Model of an ion on sidebands of two modes with a Stark term and a cross-Kerr term: which of two sectors lies lower

A doublet (σz = ±1, σ₊ = σ₋† = |↑⟩⟨↓|) couples to untruncated oscillators a and b. In units of a's quantum,
H = a†a + b†b + 2.5σz − 0.25σz a†a + 0.25a†a b†b + 0.1(a²σ₊ + a†²σ₋) + 0.6(b†σ₊ + bσ₋).
E₁ is the lowest energy among the states that H connects to |0,0,↑⟩ (no quanta in a, none in b), and E₂ the same for |1,0,↓⟩. Enclose E₂ − E₁.

Bounds are rounded outwards (lower ones down, upper ones up), and pivots are rounded down. Gaps come from the printed numbers.

First sector. bσ₋ annihilates |0,0,↑⟩, and a†²σ₋ and b†σ₊ alternately generate |0,0,↑⟩, |2,0,↓⟩, |2,1,↑⟩, |4,1,↓⟩, |4,2,↑⟩, …. In this chain d(n) = ⟨n|H|n⟩ and β(n) = ⟨n−1|H|n⟩², counting sites from 0.
|2j,j,↑⟩: d(2j) = 2j + j + 2.5 − 0.25(2j) + 0.25j(2j) = 0.5j² + 2.5j + 2.5, β(2j) = 0.36j.
|2j+2,j,↓⟩: d(2j+1) = (2j+2) + j − 2.5 + 0.25(2j+2) + 0.25j(2j+2) = 0.5j² + 4j, β(2j+1) = 0.01(2j+2)(2j+1).
Thus d = 2.5, 0, 5.5, 4.5, 9.5, 10, 14.5, 16.5, … and β = 0, 0.02, 0.36, 0.12, 0.72, 0.3, 1.08, 0.56, ….

Second sector. a²σ₊ annihilates |1,0,↓⟩, and b†σ₊ and a†²σ₋ alternately generate |1,0,↓⟩, |1,1,↑⟩, |3,1,↓⟩, |3,2,↑⟩, |5,2,↓⟩, ….
|2j+1,j,↓⟩: d(2j) = (2j+1) + j − 2.5 + 0.25(2j+1) + 0.25j(2j+1) = 0.5j² + 3.75j − 1.25, β(2j) = 0.01(2j+1)(2j).
|2j+1,j+1,↑⟩: d(2j+1) = (2j+1) + (j+1) + 2.5 − 0.25(2j+1) + 0.25(2j+1)(j+1) = 0.5j² + 3.25j + 4.5, β(2j+1) = 0.36(j+1).
Thus d = −1.25, 4.5, 3, 8.25, 8.25, 13, 14.5, 18.75, … and β = 0, 0.36, 0.06, 0.72, 0.2, 1.08, 0.42, 1.44, ….

In the second sector, ψ = (10, −1) has Σψ² = 101 and Σdψ² = −125 + 4.5 = −120.5, and the links subtract 2(10√0.36) ≥ 12, so ⟨H⟩ ≤ (−120.5 − 12)/101 ≤ −1.311. For any weight q > 0, a link can lower the energy by at most qψ(n)² + (β/q)ψ(n−1)², by a completed square. So H ≥ diag R, with R(n) = d(n) − q(n) − β(n+1)/q(n+1) and q(0) = 0. In the first sector, q(2j) = 4j and q(2j+1) = 2j+2 give
R(2j) = 0.5j² + 2.5j + 2.5 − 4j − 0.01(2j+1) = 0.5j² − 1.52j + 2.49,
R(2j+1) = 0.5j² + 4j − (2j+2) − 0.09 = 0.5j² + 2j − 2.09.
Beyond site 3, R(n) ≥ R(4) = 1.45 ≥ x = −0.073, so there the pivots of H − x, eliminated inwards by p(n) = d(n) − x − β(n+1)/p(n+1), are at least q(n). From q(4) = 8, rounding down:
p(3): 4.573 − 0.72/8 → 4.483
p(2): 5.573 − 0.12/4.483 → 5.546
p(1): 0.073 − 0.36/5.546 → 0.008
p(0): 2.573 − 0.02/0.008 → 0.073
All are positive, so E₁ ≥ −0.073 > −1.311 ≥ E₂.

Conversely, for E₁, ψ = (1, −20, 2) has Σψ² = 405 and Σdψ² = 2.5 + 22 = 24.5, and the links subtract 2(20√0.02 + 40√0.36) ≥ 53.65, so ⟨H⟩ ≤ (24.5 − 53.65)/405 ≤ −0.071. For E₂, q(2j) = 1.25(2j+1) and q(2j+1) = 4(j+1) give, for n ≥ 1,
R(2j) = 0.5j² + 3.75j − 1.25 − 1.25(2j+1) − 0.09 = 0.5j² + 1.25j − 2.59,
R(2j+1) = 0.5j² + 3.25j + 4.5 − 4(j+1) − 0.008(2j+2) = 0.5j² − 0.766j + 0.484.
Beyond site 3, R(n) ≥ R(5) = 0.952 ≥ x = −1.314, and from q(4) = 6.25:
p(3): 9.564 − 0.2/6.25 → 9.532
p(2): 4.314 − 0.72/9.532 → 4.238
p(1): 5.814 − 0.06/4.238 → 5.799
p(0): 0.064 − 0.36/5.799 → 0.001
Hence 1.238 ≤ E₁ − E₂ ≤ −0.071 + 1.314 = 1.243.

With more digits, and the two gaps' sum relative to the splitting of about 1.24:
last site kept | E₁ | E₂ | both gaps/splitting | decided | time
1 | [−0.098, −0.007] | [−1.31212, −1.31194] | 0.074 | yes | 6 ms
2 | [−0.07273, −0.07237] | [−1.3120917, −1.3120885] | 2.9e-4 | yes | 6 ms
3 | [−0.0726866, −0.0726805] | [−1.3120911402, −1.3120911312] | 4.9e-6 | yes | 6 ms
So −1.2394107 ≤ E₂ − E₁ ≤ −1.2394045 from the last row, against −1.25 without the coupling. The last row's upper states have ⟨a†a⟩ ≈ 1.99, ⟨b†b⟩ ≈ 0.0116 and ⟨σz⟩ ≈ −0.971, against ⟨a†a⟩ ≈ 1.00, ⟨b†b⟩ ≈ 0.0106 and ⟨σz⟩ ≈ −0.979 (uncertified).

With the couplings scaled by λ:
λ | E₂ − E₁
0.25 | [−1.250, −1.249]
0.5 | [−1.248, −1.247]
0.75 | [−1.244, −1.243]
1 | [−1.240, −1.239]
1.25 | [−1.234, −1.233]
1.5 | [−1.227, −1.226]
2 | [−1.211, −1.210]